Anharmonic zero-point energy of HAlCl

In dimensionless normal coordinates q ∈ ℝ³, without rotational and Coriolis terms, model HAlCl by H = Σωᵢ(pᵢ² + qᵢ²)/2 + V₃ + V₄ + 1.5Σqᵢ⁶, with pᵢ = −i∂ᵢ. In cm⁻¹, ω₁ = 1797 (Al–H stretch), ω₂ = 559 (bend) and ω₃ = 489 (Al–Cl stretch), and

V₃ = −191q₁³ + 175q₁q₂² + 87q₁q₂q₃ − 25q₂²q₃ − 22q₃³,
V₄ = 24q₁⁴ − 89q₁²q₂² − 49q₁²q₂q₃ − 6.5q₁²q₃² + 9.3q₂⁴ + 12q₂³q₃ + 7.3q₂²q₃² + 1.5q₃⁴.

These are the leading terms, rounded, of a fit to B3LYP/def2-TZVPP gradients, and the sextic wall is added by hand. Bound the lowest eigenvalue E. All claims are about this model, not about experiment.

Bounds, including any figure marked "at least", are rounded outwards (lower ones down, upper ones up), and the threshold for t is rounded up. Widths and percentages come from the printed numbers.

The wall is needed. Without it, the potential along q = t(1, 1, 0) is 1178t² − 16t³ − 55.7t⁴, negative beyond t = 4.46, so a wave packet moved out there has arbitrarily low energy.

The harmonic ground state has energy 1422.5, plus ¾(24 + 9.3 + 1.5) + ¼(−89 − 6.5 + 7.3) = 4.05 from V₄ and 8.4375 from the wall. So E ≤ 1434.9875. At second order, V₃'s mean slopes lower this by 199²/3594 + 45.5²/978 = 13.14, and its three-quantum states by 8.38 (5.08 from q₁³). The result, 1413.47, is no bound.

For polynomials Wᵢ(q), ‖(∂ᵢ + Wᵢ)ψ‖² ≥ 0 says that pᵢ² ≥ ∂ᵢWᵢ − Wᵢ². So E ≥ L if the potential plus Σωᵢ(∂ᵢWᵢ − Wᵢ²)/2 − L is a sum of squares. A semidefinite program finds W and a Gram matrix of size 20, which are then made exact and checked. The slack is the distance from L to the best upper bound, 1414.40, relative to the 20.6 by which the harmonic state lies above that.

terms in Wᵢ | coefficients | L | slack | time
linear | 12 | 970.3 | 2160% | 100 ms
linear, and qᵢ², qᵢ³ | 18 | 1219.1 | 948% | 100 ms
any quadratic (without qᵢ³) | 30 | 1156.4 | 1250% | 100 ms
cubic in qᵢ and one other mode | 48 | 1388.2 | 127% | 100 ms
any cubic | 60 | 1409.6 | 23% | 200 ms

Ritz's method gives E ≤ 1422.08 with up to 2 quanta (10 states), 1414.53 with up to 4 quanta (35 states), 1414.43 with up to 6 quanta (84 states) and 1414.40 with up to 14 quanta (680 states).

The last certificate's largest terms are

W₁ ≈ 0.994q₁ − 0.104q₁² − 0.083 + 0.052q₂² − 0.029q₁q₂²
W₂ ≈ 0.994q₂ + 0.141q₁q₂ − 0.063q₁²q₂ + 0.04q₁q₃ − 0.029q₂q₃
W₃ ≈ 1.005q₃ − 0.061 − 0.043q₃² + 0.037q₁q₂ − 0.021q₁²q₂

To first order, −191q₁³ calls for 3·(−191)/5391 = −0.11 as the coefficient of q₁² in W₁; the optimum has −0.10. The dual program is a relaxation: it minimizes the energy over moments of q that obey just these inequalities. The next table gives the fall in L when one Wᵢ alone is kept linear, and uncertified moments for linear W / cubic W / the best Ritz state.

mode | loss | ⟨q⟩ | ⟨q²⟩ | ⟨q⁴⟩
1 (1797) | 190 | −0.108 / 0.112 / 0.107 | 0.724 / 0.536 / 0.528 | 7.70 / 0.83 / 0.86
2 (559) | 4.9 | 0.033 / 0.001 / 0.001 | 1.141 / 0.503 / 0.498 | 15.62 / 0.77 / 0.73
3 (489) | 10 | 0.074 / 0.088 / 0.084 | 0.830 / 0.502 / 0.495 | 4.06 / 0.76 / 0.73

Of the first row's slack, the second row (one-mode terms) removes 56%, and the fourth (those and pairs of modes) 94%. For this model of HAlCl, 1409.6 ≤ E ≤ 1414.40, a width of 0.34% of E. The harmonic value 1422.5 is too high by at least 8.1, and the second-order one is not excluded. With the wall raised from 1.5, the same methods give [1420, 1431] (width 11) at 4.5 and [1451, 1474] (width 23) at 15.

Gaps and ratios use the printed bounds unless stated. Intermediate decimals and uncertified values are each rounded from full precision. The final lower bound is the row 'any cubic', and needs its whole certificate, not just the terms printed.